Density-matrix bounds for borylketene (H₂BCHCO) as it twists about B–C2, (4e, 4o)

The model geometry is planar Cs, with these bond lengths in Å: C1–O 1.15; C1–C2 1.33; B–C2 1.53; C2–H1 1.08; B–H2 1.20; B–H3 1.20. Angles: O–C1–C2 180°, C1–C2–B 114°, H1–C2–B 126°, H2–B–C2 120°, H3–B–C2 119°. Dihedral: C1–C2–B–H2 0°. From there the two halves turn rigidly about B–C2, until the dihedral C1–C2–B–H2 is θ = 0°, 20°, 40°, 55°, 70°, 80° and 90°. At each point H is the Coulomb Hamiltonian of 4 electrons in the 4 natural orbitals of a singlet CASSCF/cc-pVDZ solution, with 12 inner orbitals kept full. This finite model is defined by its integrals in double precision, and its lower bounds say nothing about the continuum.

Orbitals at 0° (main atomic weights):
1: π(C1–O); O 2p 80%, C1 2p 12%
2: in-plane π(C1–O); O 2p 71%, C1 2p 26%
3: in-plane π*(C1–O); C1 2p 61%, O 2p 25%, non-valence 10%
4: π*(C1–O, C1–C2); C1 2p 48%, O 2p 16%, non-valence 20%

E(θ) is H's lowest singlet eigenvalue, in millihartree (mEh) from −177.017 hartree. The correlation energy will mean its depth below the restricted Hartree–Fock solution of H that is reached from Φ, the closed-shell determinant of these orbitals with most weight in that state. How do the lower bounds hold up along this path, and do MP2 or coupled cluster fall below them?

Energy bounds are rounded outwards (lower ones down, upper ones up), and MP2, CCSD and CCSD(T) energies towards E. The bounds' gaps, and the percentages that follow, come from the printed numbers.

⟨H⟩ is linear in the one- and two-electron density matrices (the moments), so its minimum under conditions that every state obeys is a lower bound, here certified in interval arithmetic. The minimizing moments are called the optimum. With annihilators a, occupations n = a†a and their total N, ⟨B†B⟩ ≥ 0 for any linear combination B of monomials aa (D), a†a† (Q) or a†a (G). For aaa (T1) or a†aa (T2), the three-electron terms cancel in ⟨B†B + BB†⟩ ≥ 0. The moments are spin-invariant, and obey the sum rules ⟨X(N − 4)⟩ = ⟨XS_z⟩ = 0 for X = 1 or a†a.

Full CI gives the trial state Ψ, which is numerically exact, so the gaps below are the lower bounds' own slack.
θ | natural occupations | weight of Φ | correlation energy | E ≤
0° | 1.97 1.95 0.05 0.03 | 0.96 | 69.5 | −69.612
20° | 1.97 1.95 0.05 0.03 | 0.96 | 69.3 | −65.957
40° | 1.97 1.95 0.05 0.03 | 0.96 | 68.7 | −55.983
55° | 1.97 1.95 0.05 0.03 | 0.96 | 68.0 | −46.206
70° | 1.97 1.95 0.05 0.03 | 0.96 | 67.3 | −37.067
80° | 1.97 1.95 0.05 0.03 | 0.96 | 66.9 | −32.924
90° | 1.97 1.95 0.05 0.03 | 0.96 | 66.8 | −31.410

Lower bounds, with each gap as a share of the correlation energy:
θ | DQ | DQG | DQG+T1 | DQG+T1+T2
0° | −247.3 (256%) | −71.202 (2.3%) | −70.875 (1.8%) | −69.948 (0.48%)
20° | −242.9 (255%) | −67.538 (2.3%) | −67.210 (1.8%) | −66.287 (0.48%)
40° | −230.7 (254%) | −57.536 (2.3%) | −57.205 (1.8%) | −56.293 (0.45%)
55° | −218.5 (253%) | −47.730 (2.2%) | −47.394 (1.7%) | −46.494 (0.42%)
70° | −206.9 (252%) | −38.563 (2.2%) | −38.221 (1.7%) | −37.334 (0.40%)
80° | −201.5 (252%) | −34.407 (2.2%) | −34.062 (1.7%) | −33.182 (0.39%)
90° | −199.5 (252%) | −32.889 (2.2%) | −32.542 (1.7%) | −31.664 (0.38%)
mean seconds | 0.01 | 0.02 | 0.02 | 0.06

Next is the DQG optimum, uncertified. An eigenvalue is the least value of a condition's mean square over B with coefficients of norm 1 (– if above −10⁻⁵).
θ | DQG gap | largest difference from Ψ's occupations | T1 eigenvalue | T2 eigenvalue | gap closed by T1
0° | 1.590 | 0.0030 | −0.00070 | −0.0015 | 21%
20° | 1.581 | 0.0030 | −0.00071 | −0.0016 | 21%
40° | 1.553 | 0.0030 | −0.00074 | −0.0016 | 21%
55° | 1.524 | 0.0030 | −0.00075 | −0.0016 | 22%
70° | 1.496 | 0.0029 | −0.00077 | −0.0017 | 23%
80° | 1.483 | 0.0029 | −0.00079 | −0.0017 | 23%
90° | 1.479 | 0.0029 | −0.00081 | −0.0017 | 23%

At 0°, where the DQG gap is largest in mEh, Ψ has the leading weights |2200⟩ 0.961, |1111⟩ 0.016, |2020⟩ 0.014 (digits are occupations of that point's natural orbitals, in order). The DQG optimum violates T1, for example on orbitals 1 [π(C1–O)], 2 [in-plane π(C1–O)] and 3 [in-plane π*(C1–O)]. Take B₁ = a₃↓a₂↑a₁↑ and B₂ = a₃↑a₂↑a₁↓ (braces are anticommutators).
rounded mean of | Ψ | DQG
{B₁†, B₁} = n₁↑n₂↑n₃↓ + (1−n₁↑)(1−n₂↑)(1−n₃↓) = 1 − n₁↑ − n₂↑ − n₃↓ + n₁↑n₂↑ + n₁↑n₃↓ + n₂↑n₃↓ | 0.00583 | 0.00552
{B₂†, B₂} = n₁↓n₂↑n₃↑ + (1−n₁↓)(1−n₂↑)(1−n₃↑) | 0.00055 | 0.00057
{B₁†, B₂} = [n₂↑ + (1−n₂↑)]a†₁↑a†₃↓a₃↑a₁↓ = a†₁↑a†₃↓a₃↑a₁↓ | 0.00178 | 0.00223
In the last column the cross term's size exceeds the Cauchy–Schwarz limit √(0.00552×0.00057) = 0.00177. For B = B₁ − 2B₂, ⟨B†B + BB†⟩ = 0.00552 + 4×0.00057 − 4×0.00223 = −0.00112, against 0.00091 in Ψ. Alone, this 2×2 block gives E ≥ −71.178, closing 1.5% of the gap.

That optimum also violates T2, for example on orbitals 1 [π(C1–O)], 2 [in-plane π(C1–O)], 3 [in-plane π*(C1–O)] and 4 [π*(C1–O, C1–C2)]. Take B₁ = a†₁↓a₂↓a₂↑ and B₂ = a†₄↓a₃↑a₂↓.
rounded mean of | Ψ | DQG
{B₁†, B₁} = (1−n₁↓)n₂↑n₂↓ + n₁↓(1−n₂↑)(1−n₂↓) = n₁↓ − n₁↓n₂↑ − n₁↓n₂↓ + n₂↑n₂↓ | 0.02200 | 0.02404
{B₂†, B₂} = n₂↓n₃↑(1−n₄↓) + (1−n₂↓)(1−n₃↑)n₄↓ | 0.00614 | 0.00549
{B₁†, B₂} = −[n₂↓ + (1−n₂↓)]a†₂↑a†₄↓a₃↑a₁↓ = −a†₂↑a†₄↓a₃↑a₁↓ | 0.01113 | 0.01186
In the last column the cross term's size exceeds the Cauchy–Schwarz limit √(0.02404×0.00549) = 0.01149. For B = B₁ − 2B₂, ⟨B†B + BB†⟩ = 0.02404 + 4×0.00549 − 4×0.01186 = −0.00144, against 0.00204 in Ψ. Alone, this 2×2 block gives E ≥ −71.179, closing 1.4% of the gap.

At 90°, Ψ has the leading weights |2200⟩ 0.963, |1111⟩ 0.015, |2020⟩ 0.015. The DQG optimum violates T1, for example on orbitals 2 [π(C1–O)], 3 [π*(C1–O)] and 4 [π*(C1–O, C1–C2)]. Take B₁ = a₄↑a₃↑a₂↓ and B₂ = a₄↓a₃↑a₂↑.
rounded mean of | Ψ | DQG
{B₁†, B₁} = n₂↓n₃↑n₄↑ + (1−n₂↓)(1−n₃↑)(1−n₄↑) = 1 − n₂↓ − n₃↑ − n₄↑ + n₂↓n₃↑ + n₂↓n₄↑ + n₃↑n₄↑ | 0.00547 | 0.00516
{B₂†, B₂} = n₂↑n₃↑n₄↓ + (1−n₂↑)(1−n₃↑)(1−n₄↓) | 0.00046 | 0.00041
{B₁†, B₂} = [n₃↑ + (1−n₃↑)]a†₂↓a†₄↑a₄↓a₂↑ = a†₂↓a†₄↑a₄↓a₂↑ | 0.00158 | 0.00190
In the last column the cross term's size exceeds the Cauchy–Schwarz limit √(0.00516×0.00041) = 0.00145. For B = B₁ − 2B₂, ⟨B†B + BB†⟩ = 0.00516 + 4×0.00041 − 4×0.00190 = −0.00080, against 0.00099 in Ψ. Alone, this 2×2 block gives E ≥ −32.866, closing 1.6% of the gap.

MP2, CCSD (iterated from the CISD amplitudes) and CCSD(T) are floating-point values for the same H, on the restricted Hartree–Fock solution that Φ relaxes to.
θ | HOMO–LUMO gap (hartree) | MP2 | CCSD | CCSD(T)
0° | 0.96 | −60.7 | −68.69 | −69.27
20° | 0.96 | −57.0 | −65.05 | −65.62
40° | 0.95 | −47.1 | −55.12 | −55.65
55° | 0.95 | −37.3 | −45.38 | −45.89
70° | 0.94 | −28.2 | −36.28 | −36.76
80° | 0.93 | −24.1 | −32.16 | −32.62
90° | 0.93 | −22.6 | −30.65 | −31.11
All the values shown lie above the upper bounds, and so above E.

One point's lower bound and another's upper bound enclose E(90°) − E(0°), which the trial energies put at 38.202.
conditions | at least | at most | width over that
DQG | −32.889 − (−69.612) = 36.723 | −31.410 − (−71.202) = 39.792 | 8.0%
DQG+T1 | −32.542 − (−69.612) = 37.07 | −31.410 − (−70.875) = 39.465 | 6.3%
DQG+T1+T2 | −31.664 − (−69.612) = 37.948 | −31.410 − (−69.948) = 38.538 | 1.5%
DQG proves that 0° is the lowest of these points in this orbital space, whereas DQ cannot rule out 20°, 40°, 55°, 70°, 80° or 90°.